Closed-walk bounds for the Γ-matrix Kitaev model on the columnar dimer cubic lattice, K = (2, 3, 1)

Eight-level systems, each with seven anticommuting Hermitian matrices Γ that square to 1, sit on the infinite columnar dimer cubic lattice. Its 3D cell has two sites (A1, A2), and A2(−1,0,0) is A2 shifted by (−1,0,0) cells. Each cell's six bonds form three symmetry classes:
class 1, K₁ = 2: A1–A2 (making dimers)
class 2, K₂ = 3: A1–A2(−1,0,0) (making dimers)
class 3, K₃ = 1: A1–A1(0,1,0), A1–A1(0,0,1), A2–A2(0,1,0), A2–A2(0,0,1) (making sheets)
A site uses a different Γ for each of its bonds in H = Σ K ΓᵢΓⱼ. Bound the ground-state energy per site, e, without assuming a flux sector.

Bounds are rounded outwards (lower ones down, upper ones up). Gaps come from the printed bounds.

Kitaev's mapping turns H into free Majorana fermions with conserved bond signs uᵢⱼ = −uⱼᵢ = ±1. For the best signs, e = −⟨|ε|⟩/2, averaged over the eigenvalues ε of Mᵢⱼ = iKuᵢⱼ. Row sums show |ε| ≤ 9. The moments μₙ = ⟨εⁿ⟩ count closed walks, and odd loops cancel against their reverses. Let w₁, w₂, w₃ be the mean product of iu around these loops, from −1 (π flux) to 1:
w₁: A1–A1(0,1,0)–A2(−1,1,0)–A2(−1,0,0), two squares a cell
w₂: A1–A2–A2(0,1,0)–A1(0,1,0), two squares a cell
w₃: A1–A1(0,1,0)–A1(0,1,1)–A1(0,0,1), two squares a cell
With ΣK² = 17 at A1,
  μ₂ = 17
  μ₄ = 477 + 72w₁ + 32w₂ + 8w₃
  μ₆ = 15857 + 5184w₁ + 2784w₂ + 768w₃ + 2292v
where −1 ≤ v ≤ 1 averages the 44 further loops a cell that 6 steps can trace.

Cauchy–Schwarz gives e ≥ −√μ₂/2 ≥ −2.0616. An even polynomial that touches t = |ε| from above at 4 and 5 uses more:
  40400 + 6141t² − 102t⁴ + t⁶ − 29160t = (t − 4)²(t − 5)²(101 + 18t + t²) ≥ 0.
Averaging gives 29160⟨|ε|⟩ ≤ 112000 − 2160w₁ − 480w₂ − 48w₃ + 2292v, which is at most 116980, at w₁ = −1, w₂ = −1, w₃ = −1 and v = 1. So e ≥ −5849/2916 > −2.0059.

For a trial sector, take u = 1 along each bond as listed, but −1 on A1–A2, A1–A1(0,1,0), A1(0,0,1)–A2(−1,0,1), A1(0,0,1)–A1(0,0,2), A2(0,0,1)–A2(0,1,1) and A2(0,0,1)–A2(0,0,2), repeated by (1,0,0), (0,1,0) and (0,0,2). Then w₁ = −1, w₂ = −1 and w₃ = −1, and this sector has μ₄ = 365 and μ₆ = 8789. Hölder's inequality gives e ≤ −√(μ₂³/μ₄)/2 ≤ −1.8344, and polynomials under |ε| of degree 8 and 32 give −1.9520 and −1.9801. An uncertified band sum is −1.9802.

Any even polynomial above |ε| on [0, 9] bounds e from below once every loop is given its worst flux. A linear program picks one of each degree, and Sturm's theorem checks it. The last two columns describe the uncertified optimum, and like the gap they use the loop relations.
degree | loop types | e ≥ | with loop relations | relative gap to −1.9801 | touches at t | w₁, w₂, w₃
2 | 0 | −2.0616 | −2.0616 | 4.1% | 4.1 | –
4 | 3 | −2.0341 | −2.0341 | 2.7% | 4.0, 9.0 | −1, −1, −1
6 | 13 | −2.0030 | −1.9873 | 0.36% | 2.9, 5.1 | −1, −1, −1
8 | 64 | −2.0030 | −1.9859 | 0.29% | 2.8, 5.0, 9.0 | −1, −1, −1
The 1396 loop relations at degree 8 are among the linear inequalities that follow when two loops' signs fix that of a third.

The best lower bound is the table's entry for degree 8 with loop relations, from a separate polynomial that isn't printed. So −1.9859 ≤ e ≤ −1.9801. At degree 8 with the loop relations, w₁ ≥ −0.9 would force e ≥ −1.9799, so over 95% of those squares have π flux; and w₂ ≥ −0.8 would force e ≥ −1.9797, so over 90% of those squares have π flux; and w₃ ≥ −0.26 would force e ≥ −1.9799, so over 63% of those squares have π flux.